The size of the ground state of a Cornell potential with a softened coupling for charmonium, from energies alone

In the continuum in three dimensions, H = −0.625∇² + V(r), in GeV and GeV⁻¹, for two quarks of mass 1.6, with V(r) = −0.6(1 − e^(−4r))/r + 0.16r. Without its wavefunction, bound the ground state's kinetic energy ⟨T⟩, ⟨r²⟩, ⟨1/r⟩, the density at the origin, and the polarizability α, defined by the second-order shift −½αF² under a potential Fz. Each gap is relative to the middle of its interval.

Bounds are rounded outwards (lower ones down, upper ones up), and the least transition energy Δ is rounded down. Gaps and other percentages come from the printed numbers.

Validated node counts give 0.2327061 < E < 0.2327062 for the ground state, and put the lowest p level above 0.6386735. So every dipole transition costs at least Δ = 0.405967. The Thomas–Reiche–Kuhn sum Σ(Eₙ − E)|⟨n|z|0⟩|² = 0.625 then gives ⟨r²⟩ ≤ 1.875/Δ ≤ 4.6187 and ⟨T⟩ ≥ 3Δ/4 ≥ 0.30447 (Bertlmann–Martin).

For any f, the ground-state energy E(δ) of H + δf is concave in δ, with slope ⟨f⟩ at 0. So ⟨f⟩ lies between (E(δ) − E)/δ and (E − E(−δ))/δ, which need only lower bounds on E(±δ) and the upper bound on E. A numerical wavefunction was used to choose the size of δ, but any δ gives valid bounds.

For f = T, which changes the mass:
δ | E(δ) above | lower | E(−δ) above | upper | gap
0.1 | 0.26476 | 0.320 | 0.19732 | 0.354 | 10%
0.02 | 0.2393615 | 0.3327 | 0.2259183 | 0.3394 | 2.0%
0.004 | 0.2340476 | 0.3353 | 0.2313593 | 0.3368 | 0.45%

For f = r², H − δf is unbounded below, which gives no upper bound:
δ | E(δ) above | lower
0.01 | 0.27444 | 4.17
0.002 | 0.2414788 | 4.386
0.0004 | 0.2344806 | 4.436

For f = 1/r:
δ | E(δ) above | lower | E(−δ) above | upper | gap
0.05 | 0.267998 | 0.705 | 0.196379 | 0.727 | 3.1%
0.01 | 0.2398463 | 0.7140 | 0.2255244 | 0.7182 | 0.59%
0.002 | 0.2341374 | 0.71560 | 0.2312731 | 0.71655 | 0.13%

For f = V′ = 0.6/r² + 0.16 + (−0.6/r² − 2.4/r)e^(−4r):
δ | E(δ) above | lower | E(−δ) above | upper | gap
0.05 | 0.256900 | 0.483 | 0.207976 | 0.495 | 2.5%
0.01 | 0.2375872 | 0.4881 | 0.2278035 | 0.4903 | 0.45%
0.002 | 0.2336840 | 0.48890 | 0.2317273 | 0.48945 | 0.11%

From ⟨T⟩ ≤ 0.3368, Heisenberg's inequality gives ⟨r²⟩ ≥ 1.40625/⟨T⟩ ≥ 4.1753, and its Coulomb version gives ⟨1/r⟩ ≤ √(⟨T⟩/0.625) ≤ 0.73409. The first is exact for a Gaussian and the second for an exponential. At the uncertified true values, ⟨T⟩ ≈ 0.33603, ⟨r²⟩ ≈ 4.4492 and ⟨1/r⟩ ≈ 0.71609, these two inequalities miss by 5.9% and 2.4%, while the sum rule misses ⟨r²⟩ by 3.8% and ⟨T⟩ by 9.4%.

Altogether 4.436 ≤ ⟨r²⟩ ≤ 4.6187. Since α = 2Σ|⟨n|z|0⟩|²/(Eₙ − E), Cauchy–Schwarz with the sum rule gives α ≥ ⟨r²⟩²/2.8125 ≥ 6.99 (Kirkwood), and replacing each denominator by Δ gives α ≤ 2⟨r²⟩/(3Δ) ≤ 7.59. By Schwinger's identity, |ψ(0)|² = ⟨V′⟩/(2.5π) is between 0.062248 and 0.062319.

The same steps for other parameters, each with its own small δ:
- V = −0.6(1 − e^(−r))/r + 0.16r has Δ = 0.32783 and 0.2458 ≤ ⟨T⟩ ≤ 0.2548, so 5.519 ≤ ⟨r²⟩ ≤ 5.72, which miss the uncertified 5.6462 by 2.3% and 1.3%. Concavity gives ⟨r²⟩ ≥ 5.635, so 11.2 ≤ α ≤ 11.7.